Frustrating spins 1/2 on an 11-site fragment of the face-centred cubic lattice

All 11 sites have spin s = 1/2. H = Σ J Sᵢ·Sⱼ over 16 bonds:
J = 1 on 1–3, 2–3, 3–4, 3–5, 4–6, 6–8, 7–9, 8–9, 9–10, 9–11
J = x on 1–2, 2–5, 3–6, 6–9, 7–10, 10–11
As x rises from 0, bound the first point x* at which the ground state's total spin changes.

Bounds are rounded outwards (lower ones down, upper ones up), and the intercepts and slopes of the states' lines are rounded up. Percentages come from the printed bounds.

Write H = A + xB. For x ≤ 0, Lieb–Mattis applies to the sublattices {1,2,4,5,7,8,10,11} and {3,6,9}, of spins 8×1/2 = 4 and 3×1/2 = 3/2, so S = 5/2. Let E be the lowest energy with S = 5/2, and F that of the other 5 sectors. Certified diagonalization (<0.1 s) gives, at x = 0:
S | multiplets | energy ≥ | slope ⟨B⟩ ≤
1/2 | 132 | −3.708 | 1.165
3/2 | 165 | −3.791 | 1.227
5/2 | 110 | −3.868 | 1.290
7/2 | 44 | −2.594 | 0.916
9/2 | 10 | −0.065 | 1.299
11/2 | 1 | 2.499 | 1.501

Split B into solvable pieces, with S(…) summing spins:
  S₂·S(1,5) ≥ −(1/2)×(1 + 1) = −1; likewise S₁₀·S(7,11)
  S₆·S(3,9) ≥ −(1/2)×(1 + 1) = −1
So B ≥ −2×1 − 1 = −3. By Weyl, F ≥ −3.791 − 3x while E's state at x = 0 gives E ≤ −3.867 + 1.29x, so x* ≥ 0.076/4.29 ≥ 0.0177.

E and F are concave, so they lie above their chords and below their states' lines ⟨A⟩ + x⟨B⟩. The spin holds while one of E's lines is under F's chords, and has changed once one of F's lines is under E's chords. A coarse scan first finds the spin changed at x = 0.5, so start there.
x = 0.5: E ≥ −3.246 with line −3.837 + 1.184x, and F ≥ −3.713 (S = 1/2) with line −2.803 − 1.818x.
  −3.867 + 1.29x minus F's chord is −0.076 at 0 and 0.491 at 0.5, so x* ≥ 0.5×0.076/0.567 ≥ 0.067.
  −2.803 − 1.818x minus E's chord is 1.065 at 0 and −0.466 at 0.5, so x* ≤ 0.5×1.065/1.531 ≤ 0.35.
x = 0.2: E ≥ −3.613 with line −3.863 + 1.255x, and F ≥ −3.549 (S = 3/2) with line −3.787 + 1.194x.
  [0, 0.2] is safe: at worst, at 0.2, −3.612 < −3.549.
  −3.863 + 1.255x minus F's chord is −0.063 at 0.2 and 0.4775 at 0.5, so x* ≥ 0.2 + 0.3×0.063/0.5405 ≥ 0.23.
x = 0.3: E ≥ −3.488 with line −3.858 + 1.234x, and F ≥ −3.431 (S = 3/2) with line −3.782 + 1.176x.
  [0.2, 0.3] is safe: at worst, at 0.3, −3.487 < −3.431.
  −3.858 + 1.234x minus F's chord is −0.0568 at 0.3 and 0.472 at 0.5, so x* ≥ 0.3 + 0.2×0.0568/0.5288 ≥ 0.321.
  −2.803 − 1.818x minus E's chord is 0.1396 at 0.3 and −0.466 at 0.5, so x* ≤ 0.3 + 0.2×0.1396/0.6056 ≤ 0.347.
x = 0.36: E ≥ −3.4144 with line −3.8535 + 1.2201x, and F ≥ −3.461 (S = 1/2) with line −2.8212 − 1.7769x.
  −3.8535 + 1.2201x minus F's chord is −0.05647 at 0.3 and 0.046736 at 0.36, so x* ≥ 0.3 + 0.06×0.05647/0.103206 ≥ 0.332.
  −2.8212 − 1.7769x minus E's chord is 0.13373 at 0.3 and −0.046484 at 0.36, so x* ≤ 0.3 + 0.06×0.13373/0.180214 ≤ 0.345.
x = 0.34: E ≥ −3.4388 with line −3.8551 + 1.2249x, and F ≥ −3.4307 (S = 3/2) with line −3.336 − 0.2782x.
  [0.3, 0.34] is safe: at worst, at 0.34, −3.438 < −3.431.
  −3.8535 + 1.2201x minus F's chord is −0.007966 at 0.34 and 0.046736 at 0.36, so x* ≥ 0.34 + 0.02×0.007966/0.054702 ≥ 0.3429.
  −2.8212 − 1.7769x minus E's chord is 0.013454 at 0.34 and −0.046484 at 0.36, so x* ≤ 0.34 + 0.02×0.013454/0.059938 ≤ 0.3445.
x = 0.345: E ≥ −3.4327 with line −3.8547 + 1.2237x, and F ≥ −3.4344 (S = 1/2) with line −2.8226 − 1.7729x.
  −3.8535 + 1.2201x minus F's chord is −0.007966 at 0.34 and 0.0018345 at 0.345, so x* ≥ 0.34 + 0.005×0.007966/0.0098005 ≥ 0.3440.

So 0.3440 ≤ x* ≤ 0.3445. The width is 0.15% of the lower end, and Weyl's bound reached 5.1% of that end. To first order in x, S = 3/2 would cross at (−3.791 + 3.868)/(1.29 − 1.227) ≈ 1.22. Classical spins start to cant near 0.333. Further diagonalization finds a ground state with S = 1/2 at x = 0.346, 0.5, 1, 1.5 and 2; S = 3/2 at x = 3, 5 and 10.